Quantum free energy of a quartic double well at T = 1/2

With ħ and Boltzmann's constant 1, H = p²/2 + V on the whole line, and V = x⁴ − 2x². Bound F = −T ln Z, where Z = tr e^(−H/T).

Bounds are rounded outwards (lower ones down, upper ones up), and the gaps between them come from the printed numbers, unless stated otherwise.

Take a Gaussian state centred at 0 with variances 5/11 in x and 3/4 in p. By Wick, ⟨x⁴⟩ = 75/121 and ⟨x²⟩ = 5/11, so ⟨H⟩ = 3/8 + 75/121 − 10/11 = 83/968. The variances' product is (n + ½)² = 15/44, and that Bose occupation n gives the entropy S = (n + 1)ln(n + 1) − n ln n ≈ 0.2952. Any state has ⟨H⟩ − TS ≥ F (Gibbs–Bogoliubov), so F ≤ −0.0618.

Oscillator states |n⟩ of frequency 4/3 have ⟨H⟩ = (27/32)n² + (1/96)n + 1/192, whose lowest values are 0.005, 0.859, 3.401, 7.630, 13.547. By Peierls's inequality their Boltzmann factors sum to at most Z, so all those with n ≤ 39 together give F ≤ −0.0785.

From below, V = (2/7)x² − 64/49 + P with P = (x² − 8/7)² ≥ 0. Dropping P lowers every level, and leaves a harmonic well with floor −64/49 and ω² = 4/7. The floor plus T ln(2 sinh(ω/2T)), about −1.30612 + 0.25341, gives F ≥ −1.0528.

Golden–Thompson, tr e^(A+B) ≤ tr e^A e^B, puts F above its classical value: Z ≤ √(T/2π) ∫e^(−V/T). The first factor is 0.2821, and interval arithmetic puts the integral at most 10.4254, so F ≥ −0.5394. Keeping ω²x²/2 with the kinetic energy, for ω = 3/4, Mehler's kernel gives Z ≤ √(ω/(2π sinh(ω/T))) ∫exp((κx² − V)/T) with κ = ω²/2 − Tω tanh(ω/2T) ≈ 0.04307. The first factor is 0.23677, and with κ unrounded the integral is at most 11.23, so F ≥ −0.4890.

Jensen's inequality for paths about their centroid (Feynman–Hibbs) smears V with variance 1/(12T) = 1/6 into x⁴ − x² − 1/4. The same formula then bounds Z from below, with an integral of at least 4.8565, so F ≤ −0.1574. Binding paths to their centroid with frequency ω = 2 (Feynman–Kleinert) cuts the variance to v = (T/ω²)(u coth u − 1) ≈ 0.13433, where u = ω/2T, and adds T ln(sinh u/u) − ω²v/2 ≈ 0.02895. The potential is then about x⁴ − 1.194x² − 0.1856. Unrounded, it gives an integral of at least 5.1374, so F ≤ −0.1855.

Another split, picked for its gap in a larger basis, is V = 3x² − 25/4 + P with P = (x² − 5/2)². Now keep P, and let Π project on the harmonic well's lowest states. The levels of ΠHΠ bound F from above. Replacing P by the smaller PΠ(ΠPΠ)⁻¹ΠP (Bazley–Fox) bounds it from below, and changes only finitely many harmonic levels, so the rest sum exactly. Gaps are relative to the estimated mean energy above V's minimum, Δ ≈ 1.01.
states | F ≥ | F ≤ | gap/Δ | time
2 | −0.932 | 0.254 | 117% | <0.01 s
4 | −0.234 | −0.199 | 3.5% | <0.01 s
6 | −0.2282 | −0.2184 | 0.97% | <0.01 s
8 | −0.22583 | −0.22529 | 0.053% | <0.01 s
12 | −0.225751 | −0.225732 | 0.0019% | <0.01 s
16 | −0.2257459 | −0.2257446 | 0.00013% | <0.01 s
24 | −0.2257457 | −0.2257456 | 9.9×10⁻⁶% | <0.01 s
With 8 states the first levels lie in [−0.1305, −0.1300], [0.6612, 0.6620], [2.54, 2.56], [4.66, 4.68], [7.04, 7.38]. With the first split, 12 states would leave an unrounded gap of 2.6% of Δ.

These are the bounds on F over a range of temperatures, with each simple method's parameters chosen anew.
T | harmonic: F ≥ | classical: F ≥ | Mehler: F ≥ | 24 states | Gaussian: F ≤ | Peierls: F ≤ | Hibbs: F ≤ | Kleinert: F ≤
2 | −2.849 | −1.710 | −1.662 | [−1.578, −1.577] | −1.228 | −1.362 | −1.572 | −1.574
1 | −1.522 | −0.761 | −0.713 | [−0.557, −0.556] | −0.313 | −0.385 | −0.535 | −0.543
1/2 | −1.053 | −0.540 | −0.489 | [−0.226, −0.225] | −0.061 | −0.078 | −0.157 | −0.185
1/4 | −0.913 | −0.584 | −0.533 | [−0.141, −0.140] | −0.016 | −0.017 | 0.008 | −0.056
1/8 | −0.882 | −0.701 | −0.644 | [−0.131, −0.130] | −0.014 | −0.015 | 0.350 | −0.020